The first heavy-hole miniband of a GaAs/AlGaAs superlattice with ten layers in 21 nm

At zero in-plane momentum, a heavy hole's envelope u(z) has H = −(d/dz) p (d/dz) + V, with p = (38.1/m) meV nm² for a relative mass m. These model layers repeat without end:

layer | material | d (nm) | V (meV) | m
1 | Al0.4Ga0.6As | 1.5 | 200 | 0.39
2 | GaAs | 3 | 0 | 0.35
3 | Al0.4Ga0.6As | 0.5 | 200 | 0.39
4 | GaAs | 3 | 0 | 0.35
5 | Al0.4Ga0.6As | 1.5 | 200 | 0.39
6 | GaAs | 3 | 0 | 0.35
7 | Al0.4Ga0.6As | 1.5 | 200 | 0.39
8 | GaAs | 3.5 | 0 | 0.35
9 | Al0.4Ga0.6As | 0.5 | 200 | 0.39
10 | GaAs | 3 | 0 | 0.35

Enclose miniband 1 for all Bloch vectors, in meV.

All bounds are rounded outwards (lower ones down, upper ones up). Widths, gaps and percentages come from the printed bounds.

A free (Neumann) cut lets u jump, so it can only lower the levels. A hard (Dirichlet) one forces u = 0, and can only raise them. Neither leaves any dependence on the Bloch vector. Cutting all ten interfaces leaves boxes with levels V + p(jπ/d)², from j = 0 if free and j = 1 if hard. Here p ≈ 97.69, 108.857, 97.69, 108.857, 97.69, 108.857, 97.69, 108.857, 97.69, 108.857 and pπ²/d² ≈ 428.5, 119.4, 3857, 119.4, 428.5, 119.4, 428.5, 87.70, 3857, 119.4. Rounded outwards, the free levels start 0, 0 and the hard ones 88, 120.

Cutting through the middles of layers 1, 3, 5, 7 and 9 leaves five wells.

between layers | lowest free levels ≥ | lowest hard levels ≤
1 and 3 | 31.95 | 71.16
3 and 5 | 31.95 | 71.16
5 and 7 | 42.30 | 59.86
7 and 9 | 26.66, 122.78 | 55.88, 222.71
9 and 1 | 31.95 | 71.16

Sorted, these put miniband 1 in [26.66, 55.88] and miniband 2 above 31.95, which doesn't separate them.

Each level is certified by a count. A layer's solution with end values u and w gives ⟨H − E⟩ = a(u² + w²) − 2buw, where q = √(|E − V|/p), a = pq cot qd and b = pq/sin qd (hyperbolic if E < V). Adding these forms gives an exact Schur complement, a cyclic matrix in which neighbouring interfaces couple by −b (the last by +b if u is antiperiodic). So the levels below E number Σ ⌊qd/π⌋, over layers with E > V, plus that matrix's negative pivots (Wittrick–Williams).

By Floquet theory the bottom of miniband 1 is the first periodic level. At E = 30.38, with p and q unrounded in the later columns:

layer | E − V | q | qd | a | b
1 | −169.62 | 1.3177 | 1.977 | 133.7657 | 36.3687
2 | 30.38 | 0.5283 | 1.585 | −0.8079 | 57.5129
3 | −169.62 | 1.3177 | 0.659 | 222.8690 | 181.9341
4 | 30.38 | 0.5283 | 1.585 | −0.8079 | 57.5129
5 | −169.62 | 1.3177 | 1.977 | 133.7657 | 36.3687
6 | 30.38 | 0.5283 | 1.585 | −0.8079 | 57.5129
7 | −169.62 | 1.3177 | 1.977 | 133.7657 | 36.3687
8 | 30.38 | 0.5283 | 1.849 | −16.4238 | 59.8065
9 | −169.62 | 1.3177 | 0.659 | 222.8690 | 181.9341
10 | 30.38 | 0.5283 | 1.585 | −0.8079 | 57.5129

From the interface before layer 1, the diagonal is 132.9578, 132.9578, 222.0611, 222.0611, 132.9578, 132.9578, 132.9578, 117.3419, 206.4452, 222.0611 and the corner entry −57.5129. These rounded entries have pivots 133, 123, 195, 52.5, 69.9, 114, 104, 105, 172, 0.024, of the same signs as the exact ones, so the count is 0 + 0 = 0 and the bottom is above 30.38.

The top of miniband 1 is the first antiperiodic level. At E = 30.57:

layer | E − V | q | qd | a | b
1 | −169.43 | 1.3169 | 1.975 | 133.702 | 36.390
2 | 30.57 | 0.5299 | 1.590 | −1.096 | 57.697
3 | −169.43 | 1.3169 | 0.658 | 222.839 | 181.948
4 | 30.57 | 0.5299 | 1.590 | −1.096 | 57.697
5 | −169.43 | 1.3169 | 1.975 | 133.702 | 36.390
6 | 30.57 | 0.5299 | 1.590 | −1.096 | 57.697
7 | −169.43 | 1.3169 | 1.975 | 133.702 | 36.390
8 | 30.57 | 0.5299 | 1.855 | −16.836 | 60.093
9 | −169.43 | 1.3169 | 0.658 | 222.839 | 181.948
10 | 30.57 | 0.5299 | 1.590 | −1.096 | 57.697

From the interface before layer 1, the diagonal is 132.606, 132.606, 221.743, 221.743, 132.606, 132.606, 132.606, 116.866, 206.003, 221.743 and the corner entry 57.697. These rounded entries have pivots 133, 123, 195, 51.6, 68.1, 113, 103, 104, 171, −0.074, of the same signs as the exact ones, so the count is 0 + 1 = 1 and the top is below 30.57.

Bisecting on the same count gives the levels for each choice of cut:

cut at | bottom ≥ | top ≤ | excess over the last row's width | time
every interface | 0 | 88 | 4.9×10⁴% | –
every barrier | 26.66 | 55.88 | 1.6×10⁴% | 0.2 s
middle of layer 1 only | 29.90 | 31.56 | 817% | 88 ms on average
middle of layer 2 only | 29.32 | 30.80 | 718% | –
middle of layer 3 only | 30.266 | 30.712 | 146% | –
middle of layer 4 only | 28.93 | 30.66 | 856% | –
middle of layer 5 only | 30.371 | 30.563 | 6.1% | –
middle of layer 6 only | 30.270 | 30.697 | 136% | –
middle of layer 7 only | 29.35 | 31.82 | 1265% | –
middle of layer 8 only | 26.50 | 33.97 | 4027% | –
middle of layer 9 only | 28.35 | 34.14 | 3099% | –
middle of layer 10 only | 26.54 | 34.27 | 4171% | –
no cut | 30.382 | 30.563 | – | 76 ms

The free cut in layer 9 loses about 2.0 at the bottom. Adding γu² just after it and subtracting γu² just before it changes nothing in the uncut crystal, but makes the bound 29.461 at γ = −5.8, 30.333 at γ = −12 and 27.143 at γ = −23 meV nm. These γ are chosen from the uncut crystal's edge state, as about half, once and twice its p(du/dz)/u ≈ −11.5 there.

With no cut, the bottom is also at most 30.383 and the top at least 30.562, so the width lies in [0.179, 0.181]. Miniband 2 starts in [34.295, 34.296], so the gap above lies in [3.732, 3.734].